A ladder of bounds on the lowest ¹Σ⁺, ³Σ⁺ and ³Π levels of Li₂H⁵⁺ (line, R = 2 bohr)

Two electrons move in the continuum around fixed nuclei: Li(1), Li(2) and H lie on a line in that order, with spacing R, where R = 2. In atomic units Ĥ = h₁ + h₂ + 1/r₁₂, with h = −∇²/2 − 3/r_Li(1) − 3/r_Li(2) − 1/r_H. Energies omit the nuclear repulsion, 3/2 + 9/2 + 3/4 = 6.75. The point group is C∞v, of whose rotations about the z axis only multiples of 45° are used to sort the states. In each of the sectors ¹Σ⁺ (totally symmetric), ³Σ⁺ and ³Π (transforming like x), the levels are E₀ ≤ E₁ ≤ …, with each multiplet counted once. Enclose E₀.

Bounds are rounded outwards (lower ones and ρ down, upper ones up). Percentage gaps come from the printed numbers.

The simplest bound unites the centres. With the hydrogen-like g_A = −∇²/2 − 7/r_A, h = (3/7)g_Li(1) + (3/7)g_Li(2) + (1/7)g_H, so dropping the repulsion and filling each g's shells gives at least −49 for singlets (1s²) and −30.625 for triplets (1s 2s). The states of h below −1.52 are counted by the eigenvalues above 1 of its Birman–Schwinger kernel. Expanding that in 1518 Sturmians, with a bound on the rest, shows that eigenvalue number 19 is at most 0.96, so there are only 18: 8×σ + 4×π + δ. Gaussian orbitals |i⟩ approximate those, and 2×π + 5×σ more allow for correlation. Bounds on their residuals prove h ≥ Σ eᵢ|i⟩⟨i| − 1.52(1 − P), where P projects on all 27. These are the main ones used below, with their radius about the centre of charge, their mean inverse distance from each kind of centre (which shows where they sit) and their e:

orbital | √⟨r²⟩ | ⟨1/r_Li(1)⟩ | ⟨1/r_Li(2)⟩ | ⟨1/r_H⟩ | e
1σ | 0.879 | 0.75 | 2.71 | 0.47 | −6.538
2σ | 1.45 | 2.75 | 0.81 | 0.28 | −6.236
3σ | 1.42 | 0.85 | 0.91 | 0.47 | −3.195
1π | 1.57 | 0.63 | 0.76 | 0.36 | −3.016
4σ | 2.1 | 0.40 | 0.85 | 0.83 | −2.854
2π | 2.0 | 0.68 | 0.62 | 0.36 | −2.407

¹Σ⁺ has 13·14/2 (σ⊗σ) + 6·7/2 (π⊗π) + 1·2/2 (δ⊗δ) = 113 configurations. ³Σ⁺ has 13·12/2 (σ⊗σ) + 6·5/2 (π⊗π) = 93 configurations. ³Π has 13·6 (σ⊗π) + 6·1 (π⊗δ) = 84 configurations. Without repulsion a configuration has its bare energy, the sum of its e. A state with an electron outside P is only known to lie above −6.538 − 1.52 = −8.058, a ceiling on every bound from these orbitals. Bazley's projection restores part of the repulsion: by Cauchy–Schwarz, 1/r₁₂ is at least the operator that is (Q r₁₂ Q)⁻¹ on a set Q of configurations and 0 elsewhere, so that replacement lowers every level.

Alone in Q, a configuration is lifted by 1/⟨r₁₂⟩, which is less than its true ⟨1/r₁₂⟩, while the others stay at their bare energies. The lowest few are:

sector | configuration | bare | ⟨r₁₂⟩ | bare + 1/⟨r₁₂⟩ | ⟨1/r₁₂⟩
¹Σ⁺ | (1σ)² | −6.538 − 6.538 = −13.076 | 0.9680 | −12.04 | 1.60
¹Σ⁺ | 1σ 2σ | −6.538 − 6.236 = −12.774 | 1.542 | −12.13 | 1.04
¹Σ⁺ | (2σ)² | −6.236 − 6.236 = −12.472 | 0.9942 | −11.47 | 1.63
¹Σ⁺ | 1σ 3σ | −6.538 − 3.195 = −9.733 | 1.485 | −9.06 | 0.931
³Σ⁺ | 1σ 2σ | −6.538 − 6.236 = −12.774 | 2.045 | −12.29 | 0.519
³Σ⁺ | 1σ 3σ | −6.538 − 3.195 = −9.733 | 1.582 | −9.10 | 0.750
³Σ⁺ | 2σ 3σ | −6.236 − 3.195 = −9.431 | 1.851 | −8.89 | 0.684
³Σ⁺ | 1σ 4σ | −6.538 − 2.854 = −9.392 | 1.958 | −8.88 | 0.605
³Π | 1σ 1π | −6.538 − 3.016 = −9.554 | 1.747 | −8.98 | 0.680
³Π | 2σ 1π | −6.236 − 3.016 = −9.252 | 1.927 | −8.73 | 0.612
³Π | 1σ 2π | −6.538 − 2.407 = −8.945 | 2.084 | −8.47 | 0.582
³Π | 2σ 2π | −6.236 − 2.407 = −8.643 | 2.093 | −8.17 | 0.611

With Q made of all configurations of the lowest orbitals (19 s in all), each sector's first two levels are bounded as follows:

orbitals | size of Q in ¹Σ⁺ | E₀ ≥ | E₁ ≥ | size of Q in ³Σ⁺ | E₀ ≥ | E₁ ≥ | size of Q in ³Π | E₀ ≥ | E₁ ≥
1 | 1 | −12.774 | −12.472 | 0 | −12.774 | −9.733 | 0 | −9.554 | −9.252
2 | 3 | −12.320 | −11.617 | 1 | −12.286 | −9.733 | 0 | −9.554 | −9.252
3 | 6 | −12.314 | −11.601 | 3 | −12.276 | −9.392 | 0 | −9.554 | −9.252
5 | 7 | −12.313 | −11.599 | 3 | −12.276 | −9.392 | 3 | −8.983 | −8.945
8 | 13 | −12.312 | −11.558 | 7 | −12.275 | −9.098 | 8 | −8.974 | −8.730
12 | 25 | −12.307 | −11.553 | 16 | −12.271 | −9.092 | 14 | −8.971 | −8.728
18 | 47 | −12.306 | −11.536 | 34 | −12.270 | −9.077 | 36 | −8.958 | −8.719
22 | 71 | −12.301 | −11.522 | 55 | −12.265 | −9.069 | 55 | −8.955 | −8.715
27 | 113 | −12.296 | −11.412 | 93 | −12.262 | −9.051 | 84 | −8.943 | −8.709

For a normalized ψ of K symmetrized correlated Gaussians, λ = ⟨Ĥ⟩ is an upper bound and r = (Ĥ − λ)ψ is the residual. If λ < ρ ≤ E₁, then (Ĥ − E₀)(Ĥ − ρ) ≥ 0, which gives Temple's E₀ ≥ λ − ‖r‖²/(ρ − λ). Even with half its kinetic energy, h is certified to stay above −12.9. So with T the electrons' kinetic energy and any s > 0, Ĥ + c ≥ (T + s)/2 for c = 25.8 + s/2. Dividing the product by Ĥ + c discounts the residual's short wavelengths, and gives the weighted bound E₀ ≥ λ − μ(ρ + c)/(ρ − λ) for a certified μ ≥ 2⟨r|(T + s)⁻¹|r⟩. Both norms are rounded up far enough to cover the rounding of λ.

¹Σ⁺ has ρ = −11.412, s = 5 and c = 28.3:

K | λ | ‖r‖² | μ | Temple's bound | weighted bound | seconds
4 | −12.069 | 40.0 | 0.380 | −73.0 | −21.837 | 0.2
8 | −12.238 | 22.8 | 0.0681 | −39.9 | −13.631 | 0.4
16 | −12.275 | 16.3 | 0.0223 | −31.2 | −12.712 | 0.9
32 | −12.2841 | 7.38 | 0.00346 | −20.75 | −12.3512 | 2.1
64 | −12.28539 | 2.65 | 0.000367 | −15.32 | −12.29249 | 5.3
128 | −12.285526 | 0.989 | 2.49×10⁻⁵ | −13.42 | −12.286008 | 16
256 | −12.2855351 | 0.391 | 2.78×10⁻⁶ | −12.734 | −12.2855889 | 51

In the last row ρ − λ = 0.8735351, so the weighted bound subtracts 2.78×10⁻⁶·16.888/0.8735351 ≤ 0.0000538.

³Σ⁺ has ρ = −9.051, s = 5 and c = 28.3:

K | λ | ‖r‖² | μ | Temple's bound | weighted bound | seconds
4 | −12.061 | 40.3 | 0.374 | −25.5 | −14.453 | 0.2
8 | −12.224 | 22.5 | 0.0610 | −19.32 | −12.595 | 0.4
16 | −12.2505 | 12.3 | 0.00984 | −16.10 | −12.3097 | 0.9
32 | −12.25465 | 5.67 | 0.00129 | −14.03 | −12.26241 | 1.9
64 | −12.255136 | 2.08 | 0.000112 | −12.905 | −12.255809 | 5.2
128 | −12.2551769 | 0.733 | 8.19×10⁻⁶ | −12.484 | −12.2552262 | 15
256 | −12.25517952 | 0.376 | 1.24×10⁻⁶ | −12.373 | −12.25518697 | 52

In the last row ρ − λ = 3.20417952, so the weighted bound subtracts 1.24×10⁻⁶·19.249/3.20417952 ≤ 0.00000745.

³Π has ρ = −8.709, s = 5 and c = 28.3 (its Gaussians also reach ³Φ, which Bazley's bound puts above −8.058):

K | λ | ‖r‖² | μ | Temple's bound | weighted bound | seconds
4 | −8.793 | 16.5 | 0.120 | −205.3 | −36.781 | 0.3
8 | −8.867 | 11.4 | 0.0649 | −81.1 | −16.915 | 0.7
16 | −8.912 | 9.12 | 0.0262 | −53.9 | −11.441 | 1.4
32 | −8.926 | 4.78 | 0.00587 | −31.0 | −9.456 | 3.1
64 | −8.9288 | 2.25 | 0.00106 | −19.2 | −9.0233 | 7.6
128 | −8.9292 | 0.916 | 0.000215 | −13.09 | −8.9484 | 21
256 | −8.92935 | 0.682 | 6.03×10⁻⁵ | −12.03 | −8.93472 | 72

In the last row ρ − λ = 0.22035, so the weighted bound subtracts 6.03×10⁻⁵·19.591/0.22035 ≤ 0.00537.

Here are the lower bounds together. In brackets is each one's gap to the best upper bound, relative to the ionization energy (the ion's ground energy, from a separate trial function, less this level's upper bound: −6.536 + 12.285 = 5.749 for ¹Σ⁺, −6.536 + 12.255 = 5.719 for ³Σ⁺, −6.536 + 8.929 = 2.393 for ³Π).

method | ¹Σ⁺ | ³Σ⁺ | ³Π
united centres | −49 (639%) | −30.625 (321%) | −30.625 (907%)
bare | −13.076 (14%) | −12.774 (9.1%) | −9.554 (26%)
Bazley, one configuration | −12.774 (8.5%) | −12.286 (0.54%) | −9.252 (13%)
Bazley, 27 orbitals | −12.296 (0.18%) | −12.262 (0.12%) | −8.943 (0.57%)
Temple | −12.734 (7.8%) | −12.373 (2.1%) | −12.03 (130%)
weighted | −12.2855889 (0.00094%) | −12.25518697 (0.00013%) | −8.93472 (0.22%)
E₀ ∈ | [−12.2855889, −12.2855351] | [−12.25518697, −12.25517952] | [−8.93472, −8.92935]

³Σ⁺ − ¹Σ⁺ is in [0.03034813, 0.03040938], and the first row whose bound on ³Σ⁺ proves that order is "Bazley, 27 orbitals". ³Π − ¹Σ⁺ is in [3.3508151, 3.3562389], and the first row whose bound on ³Π proves that order is "bare". Adding 6.75 for the centres puts ¹Σ⁺ above −5.536, at least 3.464 above separated ground-state Li²⁺ + Li²⁺ + H⁺ (−9/2 − 9/2 = −9). Adding 6.75 for the centres puts ³Σ⁺ above −5.506, at least 3.494 above separated ground-state Li²⁺ + Li²⁺ + H⁺. The lowest triplet is ³Σ⁺, as the same methods give ³Π ≥ −8.93472 and at least −8.058 in every other sector. The last trial functions have these means, which are not bounds (Σ runs over the electrons, and equivalent centres are averaged):

state | kinetic energy | r₁₂ | 1/r₁₂ | Σ1/r_Li(1) | Σ1/r_Li(2) | Σ1/r_H
¹Σ⁺ | 8.766 | 2.03 | 0.540 | 3.442 | 3.505 | 0.751
³Σ⁺ | 9.026 | 2.07 | 0.510 | 3.501 | 3.513 | 0.750
³Π | 5.508 | 2.03 | 0.570 | 1.571 | 3.172 | 0.779